Grand potential of free fermions on the ruby lattice with two types of bond at T = 1

The infinite ruby lattice has sites A to F in each cell (r₁,r₂). With a bare letter meaning cell 0, the bonds of type 1 are the translates of A–B, A–C, A–D(−1,0), A–E(0,−1), B–C, B–D, B–F(0,−1), C–E and C–F(−1,0); those of type 2 are the translates of D–E, D–F and E–F. Spinless fermions hop with the one-particle matrix h, whose elements are −3 on type 1 and −1 on type 2, with site energies 1 measured from the chemical potential. With Boltzmann's constant 1, bound W = 1/2 − T ln 2 − Ω, where Ω is the grand potential per site.

Bounds are rounded outwards (lower ones down, upper ones up), and the gaps between them come from the printed numbers.

Over h's eigenvalues ε, Ω = ⟨ε⟩/2 − T⟨ln 2cosh(ε/2T)⟩. So W is the mean of g(x) = ln cosh((1/2)√x) over the spectrum of x = h². As a sum of T ln(1 + x/ν²) over Matsubara frequencies ν, g has derivatives of alternating sign. The absolute entries of h map the site weights (4, 4, 4, 3, 3, 3) to (46, 46, 46, 33, 33, 33), at most 23/2 times as much, so x ≤ 529/4.

Summing the squares in a row of hᵏ gives the diagonal of h²ᵏ.
At A, B and C, h²: 4×3² + 1² = 37; h⁴: 37² + 2×12² + 4×9² + 2×6² + 4×3² = 2089.
At D, E and F, h²: 2×3² + 3×1² = 21; h⁴: 21² + 2×12² + 4×9² + 2×6² + 2×3² + 2×1² = 1145.

For k = 0, 1, …, the moments mₖ = ⟨xᵏ⟩ begin 1, 29, 1617, 103135, 7023353, 498860649, 36456965827, 2717406721457. The means of (529/4 − x)xᵏ begin 413/4, 8873/4, 442853/4, 26465003/4, 1719911141/4, 118069420013/4.

A Gauss, Radau or Lobatto rule replaces the spectrum by a few weighted nodes with the same moments up to order K, fixing none, one or both ends of x's range as nodes. The others are the roots of a polynomial that is orthogonal under the weight which vanishes at those ends. The rule integrates a Hermite interpolant of g, whose remainder has one sign, so rules with a node at 0 give lower bounds and the others upper bounds.
K = 1: Lobatto gives (413/529) g(0) + (116/529) g(529/4), so W ≥ 1.108.
   Gauss gives g(29), so W ≤ 2.005.
K = 2: Radau gives (776/1617) g(0) + (841/1617) g(1617/29), so W ≥ 1.581.
   Radau gives 0.93215 g(8873/413) + 0.06785 g(529/4) ≈ 1.5232 + 0.3431, so W ≤ 1.867.
K = 3: Lobatto gives 0.44465 g(0) + 0.53977 g(49.91) + 0.015575 g(529/4) ≈ 0 + 1.5330 + 0.0788, so W ≥ 1.611.
   Gauss, from the roots of 388x² − 28121x + 188113, gives 0.6257 g(7.457) + 0.3743 g(65.02) ≈ 0.460 + 1.250, so W ≤ 1.710.
K = 4: Radau, from the roots of 188113x² − 18453971x + 359966788, gives 0.3583 g(0) + 0.376614 g(26.8611) + 0.265075 g(71.2394) ≈ 0 + 0.71701 + 0.93498, so W ≥ 1.651.
   Radau, from the roots of 385808x² − 25928191x + 143352563, gives 0.5893 g(6.079) + 0.40627 g(61.126) + 0.004415 g(529/4) ≈ 0.3661 + 1.3067 + 0.0223, so W ≤ 1.696.
K = 5: Lobatto, from the roots of x² − 91.4778x + 1583.03, gives 0.3403 g(0) + 0.35762 g(23.177) + 0.30088 g(68.300) + 0.001218 g(529/4) ≈ 0 + 0.6158 + 1.0348 + 0.0062, so W ≥ 1.656.
   Gauss, from the roots of 796175x³ − 95402817x² + 2777215089x − 8386391117, gives 0.4923 g(3.407) + 0.3186 g(40.98) + 0.1891 g(75.44) ≈ 0.1853 + 0.7995 + 0.6902, so W ≤ 1.675.

Gaps are relative to the last row's midpoint, W ≈ 1.67, and some odd K are skipped.
K | W ≥ | W ≤ | gap/W
6 | 1.6674 | 1.6738 | 0.38%
7 | 1.6685 | 1.6718 | 0.20%
8 | 1.6699 | 1.6715 | 0.096%
10 | 1.67019 | 1.67048 | 0.017%
12 | 1.670284 | 1.670341 | 0.0034%
14 | 1.670303 | 1.670319 | 0.00096%
16 | 1.6703063 | 1.6703095 | 0.00019%
17 | 1.6703066 | 1.6703081 | 9.0×10⁻⁵%
These rules and 20 exact moments took 0.3 s. The high-temperature series begins with about 3.625 − 8.422 + 35.81 − 185.1 ≈ −154.1, with growing terms. Over a range of T, K = 8 gives:
T | W ≥ | W ≤
4 | 0.801278 | 0.801279
2 | 1.268641 | 1.268655
1 | 1.6699 | 1.6715
1/2 | 1.927 | 1.944
1/4 | 2.068 | 2.108

Now reverse the hopping's sign on the B–F(0,−1) and E–F bonds.
At A, B and C, h²: 4×3² + 1² = 37; h⁴: 37² + 2×12² + 4×9² + 2×6² + 4×3² = 2089; h⁶: 2×180² + 2×159² + 55² + 4×36² + 6×27² + 2×21² + 2×12² + 4×9² = 129439.
At D, E and F, h²: 2×3² + 3×1² = 21; h⁴: 21² + 2×12² + 4×9² + 2×6² + 4×3² = 1161; h⁶: 2×159² + 2×72² + 63² + 4×36² + 4×27² + 2×21² + 2×12² + 6×9² = 74655.
The moments become 1, 29, 1625, 102047, 6685961, 448783529, …, first differing at m₂. With the same K for both models, it takes K = 6 to prove that this raises Ω, by W ≤ 1.66739 against the old bound to more digits, W ≥ 1.66746.